7 to 200 bosons with a Gaussian well with a core in one dimension

N identical bosons move in the one-dimensional continuum at zero total momentum, with H = Σpᵢ²/2m + Σv(rᵢⱼ) and
v(r) = 45 exp(−(r/0.3)²) − 30 exp(−r²).
Units are ħ = m = 1. Bound ε, the ground-state energy divided by the number of pairs N(N − 1)/2, for N = 7, 20, 80 and 200.

Bounds are rounded outwards (lower ones down, upper ones up), as are the terms that add up to them. Percentages come from the printed numbers.

H is the sum over pairs of h = ap² + v with a = 2/N, so ε is at least h's lowest level (Hall–Post). Averaging over triples or quadruples instead needs the ground state of three or four bosons with ħ²/m = 3a/2 or 2a, which Temple's inequality can enclose. A real state also has a structure factor S(q) = 1 + (N − 1)⟨exp(iq·r)⟩ ≥ 0, which the pair problem ignores. Any φ with a positive Fourier transform makes use of it: Σφ(rᵢⱼ) ≥ −Nφ(0)/2, so ε is at least the lowest level of h − φ, less φ(0)/(N − 1). For φ = Σc exp(−(r/b)²) the condition is Σcb exp(−b²q²/4) > 0, which is checked for all q. Where S is negative, φ is fitted with up to two, four and six Gaussians, and a fit is shown only if it closes a further 1% of the gap. From above, a Gaussian in which r has variance s gives ε ≤ a/4s + 45/√(1 + 2s/0.3²) − 30/√(1 + 2s), and a Hartree state puts every particle in one even orbital of freer shape.

N = 7. At a ≈ 0.2857, ε ≥ −15.33. Three bosons could give at most −38.09/3, but no gain was certified. Four bosons could give at most −68.04/6, but no gain was certified. The lowest level of h has S(4.76) ≈ −3.06, which no real state can have. With φ = 51.5 exp(−(r/0.42)²) − 36.6 exp(−(r/0.59)²), ε ≥ −11.61 − 14.9/6 ≥ −14.10 (0.2 s). With φ = 116.1 exp(−(r/0.5)²) − 158.1 exp(−(r/0.71)²) + 67.8 exp(−r²) − 9.7 exp(−(r/1.4)²), ε ≥ −9.41 − 16.1/6 ≥ −12.10 (0.8 s). At s = 0.625, ε ≤ 0.12 − 8.33 = −8.21, and the Hartree state gives −8.36.

N = 20. At a = 0.1, ε ≥ −17.35. Three bosons could give at most −43.38/3, but no gain was certified. Four bosons could give at most −75.89/6, but no gain was certified. The lowest level of h has S(5.20) ≈ −14.0, which no real state can have. With φ = 76.1 exp(−(r/0.38)²) − 53.5 exp(−(r/0.54)²), ε ≥ −10.82 − 22.6/19 ≥ −12.01 (0.4 s). With φ = 127.3 exp(−(r/0.46)²) − 152.8 exp(−(r/0.65)²) + 50 exp(−(r/0.92)²) − 3.9 exp(−(r/1.3)²), ε ≥ −9.50 − 20.6/19 ≥ −10.59 (1.2 s). With six Gaussians, ε ≥ −9.25 − 22.5/19 ≥ −10.44 (1.7 s). At s = 0.61, ε ≤ 0.05 − 8.33 = −8.28, and the Hartree state gives −8.46.

N = 80. At a = 0.025, ε ≥ −18.95. Three bosons could give at most −47.91/3, but no gain was certified. Four bosons could give at most −83.77/6, but no gain was certified. The lowest level of h has S(5.58) ≈ −69.0, which no real state can have. With φ = 90.7 exp(−(r/0.36)²) − 65.2 exp(−(r/0.5)²), ε ≥ −10.61 − 25.5/79 ≥ −10.94 (1 s). With φ = 35.5 exp(−(r/0.33)²) + 57.7 exp(−(r/0.47)²) − 93.4 exp(−(r/0.65)²) + 23.6 exp(−(r/0.93)²), ε ≥ −9.68 − 23.4/79 ≥ −9.98 (1.8 s). With six Gaussians, ε ≥ −9.45 − 24.4/79 ≥ −9.76 (2.4 s). At s = 0.604, ε ≤ 0.02 − 8.33 = −8.31, and the Hartree state gives −8.51.

N = 200. At a = 0.01, ε ≥ −19.57. The lowest level of h has S(5.70) ≈ −183, which no real state can have. With φ = 92.5 exp(−(r/0.35)²) − 66 exp(−(r/0.49)²), ε ≥ −11.11 − 26.5/199 ≥ −11.25 (1.2 s). With φ = 32.4 exp(−(r/0.32)²) + 60.2 exp(−(r/0.46)²) − 90.9 exp(−(r/0.64)²) + 22.2 exp(−(r/0.91)²), ε ≥ −10.03 − 23.9/199 ≥ −10.16 (1.9 s). With six Gaussians, ε ≥ −9.60 − 24.8/199 ≥ −9.73 (3.0 s). At s = 0.603, ε ≤ 0.01 − 8.33 = −8.32, and the Hartree state gives −8.52.

Summary. The Hall–Post gap runs up to the Hartree bound, so it includes that state's own error. It is relative to the Hartree state's binding energy, and the next column gives the share of it that this step closes.
N | Hall–Post gap | φ | energy per particle
7 | 83% | 46% | [−36.30, −25.08]
20 | 105% | 78% | [−99.18, −80.37]
80 | 123% | 88% | [−385.6, −336.1]
200 | 130% | 89% | [−968.2, −847.7]